The scattering length of the potential (1 + 5r)/(1 + r)⁵ in the s wave, bounded by its Born series

In the continuum in three dimensions, H = −∇² + g v(r) (ħ = 1, mass ½), with v(r) = (1 + 5r)/(1 + r)⁵. At zero energy and ℓ = 0 the radial function R approaches 1 − a/r. How tightly do N Born terms confine a at g = −1.9 and g = 20, and what changes with v multiplied by 1/(1 + r)²?

Bounds are rounded outwards (lower ones down, upper ones up), as is the limit on the eigenvalues x, but coefficients in formulas go to the nearest. Percentages, except shares of μ, come from the printed numbers.

Expand r R = Σ(−g)ⁿfₙ from the free solution f₀ = y − 1, where y = 1 + r. Later orders are bounded and solve −fₙ₊₁″ = v fₙ with fₙ₊₁(0) = 0. Then a = m₀g − m₁g² + m₂g³ − …, with mₙ = fₙ₊₁(∞).

v f₀ = 5/y³ − 9/y⁴ + 4/y⁵
f₁ = 4/3 − 5/(2y) + 3/(2y²) − 1/(3y³)
m₀ = 4/3 ≈ 1.333333
v f₁ = 20/(3y⁴) − 107/(6y⁵) + 35/(2y⁶) − 23/(3y⁷) + 4/(3y⁸)
f₂ = 29/105 − 10/(9y²) + 107/(72y³) − 7/(8y⁴) + 23/(90y⁵) − 2/(63y⁶)
m₁ = 29/105 ≈ 0.2761905
v f₂ = 29/(21y⁴) − 116/(105y⁵) − 50/(9y⁶) + 95/(8y⁷) − 743/(72y⁸) + 43/(9y⁹) − 124/(105y¹⁰) + 8/(63y¹¹)
f₃ = 229/2835 − 29/(126y²) + 29/(315y³) + 5/(18y⁴) − 19/(48y⁵) + 743/(3024y⁶) − 43/(504y⁷) + 31/(1890y⁸) − 4/(2835y⁹)
m₂ = 229/2835 ≈ 0.08077601
v f₃ = 229/(567y⁴) − 916/(2835y⁵) − 145/(126y⁶) + 29/(21y⁷) + 643/(630y⁸) − 445/(144y⁹) + 8503/(3024y¹⁰) − 2131/(1512y¹¹) + 80/(189y¹²) − 206/(2835y¹³) + 16/(2835y¹⁴)
f₄ = 7796/315315 − 229/(3402y²) + 229/(8505y³) + 29/(504y⁴) − 29/(630y⁵) − 643/(26460y⁶) + 445/(8064y⁷) − 8503/(217728y⁸) + 2131/(136080y⁹) − 8/(2079y¹⁰) + 103/(187110y¹¹) − 4/(110565y¹²)
m₃ = 7796/315315 ≈ 0.02472448
m₄ = 975224/127702575, m₅ ≈ 0.002363527, m₆ ≈ 0.0007318486

These are moments of a positive measure μ on the eigenvalues x of the Birman–Schwinger kernel K = √v (−∇²)⁻¹ √v, and a = ∫ g dμ/(1 + gx). Here Tr K = 1/2 = 0.5 and Tr K² = 13/126 ≈ 0.10317, which exceeds each x², so 0 < x < 1/3.1. For g > −3.1, Jensen's inequality for dμ shows that (4g/3)/(1 + 29g/140) is below a for repulsion and above it for attraction. For x dμ it gives a ≤ 4g/3 − (29g²/105)/(1 + 229g/783). For (1 − 3.1x)dμ, whose mean is (m₁ − 3.1m₂)/(m₀ − 3.1m₁) = 731/13527, it gives a ≥ 0.573161g/(1 + 731g/13527) + 0.760172g/(1 + 10g/31). With m₀m₂ − m₁² = 9353/297675, m₀m₃ − m₁m₂ = 453617/42567525 and m₁m₃ − m₂² ≈ 0.00030390, the two-point Gauss rule sharpens the first formula to (4g/3 + 0.176020g²)/(1 + 0.339158g + 0.00967219g²). Decimals are shown rounded, while these formulas, the Born sums and the bounds use unrounded ones. The tables use such rules for N moments, fixing nodes at the ends of the range as needed (Radau, Lobatto), and gaps are relative to a as found by direct integration.

At g = −1.9 the sector has no bound state, since 1.9 < 3.1:
N | Born sum | lower | upper | gap
1 | −2.533 | −6.55 | −2.53 | 83%
2 | −3.530 | −5.11 | −4.17 | 19%
3 | −4.084 | −4.945 | −4.777 | 3.5%
4 | −4.407 | −4.898 | −4.8599 | 0.78%
5 | −4.596 | −4.8718 | −4.86560 | 0.13%
6 | −4.707 | −4.86620 | −4.8658487 | 0.0072%
Direct integration (uncertified) gives −4.8658562, so the four-term sum misses by 9.4% and the Gauss rule by 0.12%.

At g = 20 the series diverges, its radius being below m₀/m₁ ≈ 4.828:
N | Born sum | lower | upper | gap
1 | 26.67 | 3.57 | 26.7 | 263%
2 | −83.81 | 5.18 | 11.85 | 76%
3 | 562.4 | 7.54 | 10.54 | 34%
4 | −3394 | 8.33 | 9.72 | 16%
5 | 21040 | 8.44 | 8.90 | 5.2%
6 | −130200 | 8.767 | 8.876 | 1.2%
7 | 806500 | 8.771 | 8.7919 | 0.24%
Direct integration (uncertified) gives 8.7885, so the upper bound has 67% of the slack at N = 4.

With v multiplied by 1/(1 + r)²:
v f₀ = 5/y⁵ − 9/y⁶ + 4/y⁷
f₁ = 1/10 − 5/(12y³) + 9/(20y⁴) − 2/(15y⁵)
m₀ = 1/10 = 0.1
v f₁ = 1/(2y⁶) − 2/(5y⁷) − 25/(12y⁹) + 47/(12y¹⁰) − 37/(15y¹¹) + 8/(15y¹²)
f₂ = 2621/415800 − 1/(40y⁴) + 1/(75y⁵) + 25/(672y⁷) − 47/(864y⁸) + 37/(1350y⁹) − 4/(825y¹⁰)
m₁ = 2621/415800 ≈ 0.006303511
v f₂ = 2621/(83160y⁶) − 2621/(103950y⁷) − 1/(8y¹⁰) + 1/(6y¹¹) − 4/(75y¹²) + 125/(672y¹³) − 2545/(6048y¹⁴) + 383/(1080y¹⁵) − 994/(7425y¹⁶) + 16/(825y¹⁷)
f₃ = 2309/4914000 − 2621/(1663200y⁴) + 2621/(3118500y⁵) + 1/(576y⁸) − 1/(540y⁹) + 2/(4125y¹⁰) − 125/(88704y¹¹) + 2545/(943488y¹²) − 383/(196560y¹³) + 71/(111375y¹⁴) − 1/(12375y¹⁵)
m₂ = 2309/4914000 ≈ 0.0004698820
m₃ ≈ 0.00003585967
Now Tr K = 7/60 ≈ 0.11667 and Tr K² = 37/5940 ≈ 0.0062290, so 0 < x < 1/12.6. For g > −12.6, 0.0268802g/(1 + 0.0186141g) + 0.0731198g/(1 + 5g/63) ≤ a ≤ g/10 − (2621g²/415800)/(1 + 25399g/340730). At g = −1.9 that is −0.216542 ≤ a ≤ −0.216510, around the integrated −0.21652560, a gap of 0.015% instead of 3.5%. The Gauss rule (g/10 + 0.00229955g²)/(1 + 0.0860306g + 0.000724130g²) gives a ≤ −0.21652545. Numerically, the largest x is 1/13.03 instead of 1/3.229, and its share of μ 79% instead of 62%.